Two equal rooms joined by one door

The hard box 0 < x < 26, 0 < y < 12 has a thin hard wall at x = 13, open for 0 < y < 9. Bound the lowest levels of the continuum −∇².

Bounds, including those on the lowest level's shift, are rounded outwards (lower ones down, upper ones up). Gaps and the shift come from the printed numbers.

Without the wall, the first levels are 205π²/24336 = 0.08314 and 313π²/24336 = 0.1269389. With the door shut, the first is 313π²/24336 = 0.1269389. At energy E, the mode sin qy with q = mπ/12 has κ = √(q² − E), and with unit value at the wall and zero at both ends, its slope drops there by D = 2κ coth 13κ.

Weinstein's method lowers the levels by relaxing ψ = 0 on the wall to the single condition ∫gψ dy = 0. Take g = 12 on (9, 9.25) and 1 on (9.25, 12), so that G = ∫g sin qy dy = [12 cos(9q) − 11 cos(37q/4) − cos(12q)]/q. At E = 0.0931:

m | κ | D | G | G²/D ≤
1 | 0.15672i | −0.15786 | 2.9983 | −56.94
2 | 0.425506 | 0.85104 | −4.6520 | 25.43
3 | 0.7237 | 1.447 | 4.296 | 12.76
4 | 1.002 | 2.004 | −2.268 | 2.57
5 | 1.273 | 2.546 | −0.291 | 0.04
6 | 1.541 | 3.082 | 2.043 | 1.36
7 | 1.807 | 3.614 | −2.155 | 1.29
8 | 2.072 | 4.144 | 0.704 | 0.12
9 | 2.3364 | 4.673 | 1.402 | 0.43
10 | 2.600 | 5.200 | −2.940 | 1.67

The later terms add at most 10.83, for a total of at most −0.44. A negative total means that the constraint removes the one level below E, so λ₁ ≥ 0.0931. From above, let ψ solve −∇²ψ = Eψ in each room. Across the door it is piecewise linear, with 0 at the ends and 2 at 4.5 and 1 at 8.5. Its transform is F = [25/36 sin(9q/2) + 7/4 sin(17q/2) − 2 sin(9q)]/q². At E = 0.0954:

m | κ | D | F | F²D ≤
1 | 0.16389i | −0.2054 | 8.984 | −16.57
2 | 0.4228 | 0.8456 | 2.921 | 7.22
3 | 0.7221 | 1.444 | −1.638 | 3.88
4 | 1.0006 | 2.001 | 0.165 | 0.06
5 | 1.272 | 2.544 | −0.342 | 0.30
6 | 1.540 | 3.080 | −0.110 | 0.04
7 | 1.8064 | 3.613 | 0.680 | 1.68
8 | 2.0715 | 4.143 | −0.346 | 0.50
9 | 2.336 | 4.672 | −0.079 | 0.03
10 | 2.5997 | 5.199 | 0.154 | 0.13

The later terms add at most 2.59, for a total of at most −0.14. This has the sign of ∫|∇ψ|² − Eψ², so λ₁ ≤ 0.0954. With several functions of each kind the sums become matrices, whose negative eigenvalues count the levels. The first row below starts afresh, with a constant g on each piece of wall and a single hat function in each door, and later rows subdivide these, most finely near the wall's tips. Levels that the first row already fixes to within 0.05% are left out.

functions g, ψ | λ₁ | λ₃ | λ₅ | λ₁'s gap/shift | time
1, 1 | 0.0910 to 0.0994 | 0.2068 to 0.2147 | 0.310 to 0.331 | 25% | 0.1 s
4, 3 | 0.0935 to 0.0952 | 0.2091 to 0.2113 | 0.3142 to 0.3225 | 5.1% | 0.1 s
8, 7 | 0.09375 to 0.09401 | 0.2093 to 0.2097 | 0.3144 to 0.3154 | 0.79% | 0.2 s
16, 15 | 0.093801 to 0.093829 | 0.2093 to 0.2094 | 0.3145 to 0.3147 | 0.085% | 0.3 s

The shift of λ₁ from the shut room is 0.03310 to 0.03314, and the table divides by the first. This shift is also the splitting from the lowest odd state, since that ignores the door.